Anisotropic three-photon Rabi model with a Kerr term: fifth level of a sector

A doublet (σz = ±1, σ₊ = σ₋† = |↑⟩⟨↓|) couples to an untruncated oscillator a. In units of a's quantum,
H = a†a + 0.5σz + 0.05a†²a² + 0.2(a³σ₊ + a†³σ₋) + 0.15(a†³σ₊ + a³σ₋).
Enclose the fifth-lowest eigenvalue E among the states that H connects to |0,↓⟩ (no quanta).

Bounds are rounded outwards (lower ones down, upper ones up). Gaps come from the printed numbers.

a³σ₊ annihilates |0,↓⟩, and a†³σ₊ and a†³σ₋ alternately generate |0,↓⟩, |3,↑⟩, |6,↓⟩, |9,↑⟩, |12,↓⟩, …. In this chain d(n) = ⟨n|H|n⟩ and β(n) = ⟨n−1|H|n⟩², counting sites from 0.
|6j,↓⟩: d(2j) = 6j − 0.5 + 0.05(6j)(6j−1) = 1.8j² + 5.7j − 0.5, β(2j) = 0.04(6j)(6j−1)(6j−2).
|6j+3,↑⟩: d(2j+1) = (6j+3) + 0.5 + 0.05(6j+3)(6j+2) = 1.8j² + 7.5j + 3.8, β(2j+1) = 0.0225(6j+3)(6j+2)(6j+1).
Thus d = −0.5, 3.8, 7, 13.1, 18.1, 26, 32.8, 42.5, … and β = 0, 0.135, 4.8, 11.34, 52.8, 61.425, 195.84, 179.55, ….

For any weight q > 0, a link can lower the energy by at most qψ(n)² + (β/q)ψ(n−1)², by a completed square. So H ≥ diag R, with R(n) = d(n) − q(n) − β(n+1)/q(n+1) and q(0) = 0. For the tail, q(2j) = 0.05(6j)(6j−1) and q(2j+1) = 0.04(6j+3)(6j+2) give
R(2j) = 1.8j² + 5.7j − 0.5 − 0.05(6j)(6j−1) − 0.5625(6j+1) = 2.625j − 1.0625,
R(2j+1) = 1.8j² + 7.5j + 3.8 − 0.04(6j+3)(6j+2) − 0.8(6j+4) = 0.36j² + 1.5j + 0.36.
Beyond site 16, R(n) ≥ R(18) = 22.5625 ≥ x = 11.476, so there the pivots of H − x, eliminated inwards by p(n) = d(n) − x − β(n+1)/p(n+1), are at least q(n). From q(17) = 102, rounding down:
p(16): 148.824 − 2811.375/102 → 121.261
p(15): 133.024 − 4151.04/121.261 → 98.791
p(14): 116.124 − 1915.65/98.791 → 96.733
p(13): 102.124 − 2755.2/96.733 → 73.641
p(12): 87.024 − 1233.765/73.641 → 70.27
p(11): 74.824 − 1713.6/70.27 → 50.438
p(10): 61.524 − 736.56/50.438 → 46.92
p(9): 51.124 − 974.4/46.92 → 30.356
p(8): 39.624 − 394.875/30.356 → 26.615
p(7): 31.024 − 485.76/26.615 → 12.772
p(6): 21.324 − 179.55/12.772 → 7.265
p(5): 14.524 − 195.84/7.265 → −12.433
p(4): 6.624 + 61.425/12.433 → 11.564
p(3): 1.624 − 52.8/11.564 → −2.942
p(2): −4.476 + 11.34/2.942 → −0.622
p(1): −7.676 + 4.8/0.622 → 0.041
p(0): −11.976 − 0.135/0.041 → −15.269
With four negative pivots, Sylvester's law of inertia allows at most four levels below x, so E ≥ 11.476.

Cutting the chain after site 16 can only raise each level (Ritz). At x = 11.478, rounding up:
p(16): 148.822 → 148.822
p(15): 133.022 − 4151.04/148.822 → 105.13
p(14): 116.122 − 1915.65/105.13 → 97.901
p(13): 102.122 − 2755.2/97.901 → 73.98
p(12): 87.022 − 1233.765/73.98 → 70.345
p(11): 74.822 − 1713.6/70.345 → 50.463
p(10): 61.522 − 736.56/50.463 → 46.926
p(9): 51.122 − 974.4/46.926 → 30.358
p(8): 39.622 − 394.875/30.358 → 26.615
p(7): 31.022 − 485.76/26.615 → 12.771
p(6): 21.322 − 179.55/12.771 → 7.263
p(5): 14.522 − 195.84/7.263 → −12.442
p(4): 6.622 + 61.425/12.442 → 11.559
p(3): 1.622 − 52.8/11.559 → −2.945
p(2): −4.478 + 11.34/2.945 → −0.627
p(1): −7.678 + 4.8/0.627 → −0.022
p(0): −11.978 + 0.135/0.022 → −5.841
Five are negative, so E < 11.478.

Likewise, with more digits and enough sites to converge, for levels 1 to 6:
level | uncoupled | lower | upper
1 | −0.5 | −0.5376 | −0.5375
2 | 3.8 | 2.2446 | 2.2447
3 | 7 | 4.8405 | 4.8406
4 | 13.1 | 7.9557 | 7.9558
5 | 18.1 | 11.4773 | 11.4774
6 | 26 | 17.1807 | 17.1808
Levels 2 and 3 stay at least 2.59 apart.

Levels 4 to 6 have the mean spacing D ≈ 4.61. Each row is a separate certificate, whose pivots keep more digits than the worked ones.
last site kept | lower (pivots) | upper (chain cut there) | gap/D | time
4 | 4.8 (tail) | 23.6 | 4.1 | 6 ms
6 | 8.10 (tail) | 14.85 | 1.5 | 7 ms
9 | 11.39 | 11.94 | 0.12 | 6 ms
13 | 11.4756 | 11.4854 | 0.0021 | 6 ms
17 | 11.477302 | 11.477336 | 7.4e-6 | 5 ms
21 | 11.477307864 | 11.477307904 | 8.7e-9 | 7 ms
(tail): set by the least R further out.

The uncertified eigenvector's largest weights are 23% on |9,↑⟩, 18% on |6,↓⟩ and 15% on |21,↑⟩, with ⟨a†a⟩ ≈ 14.8 and ⟨σz⟩ ≈ −0.046.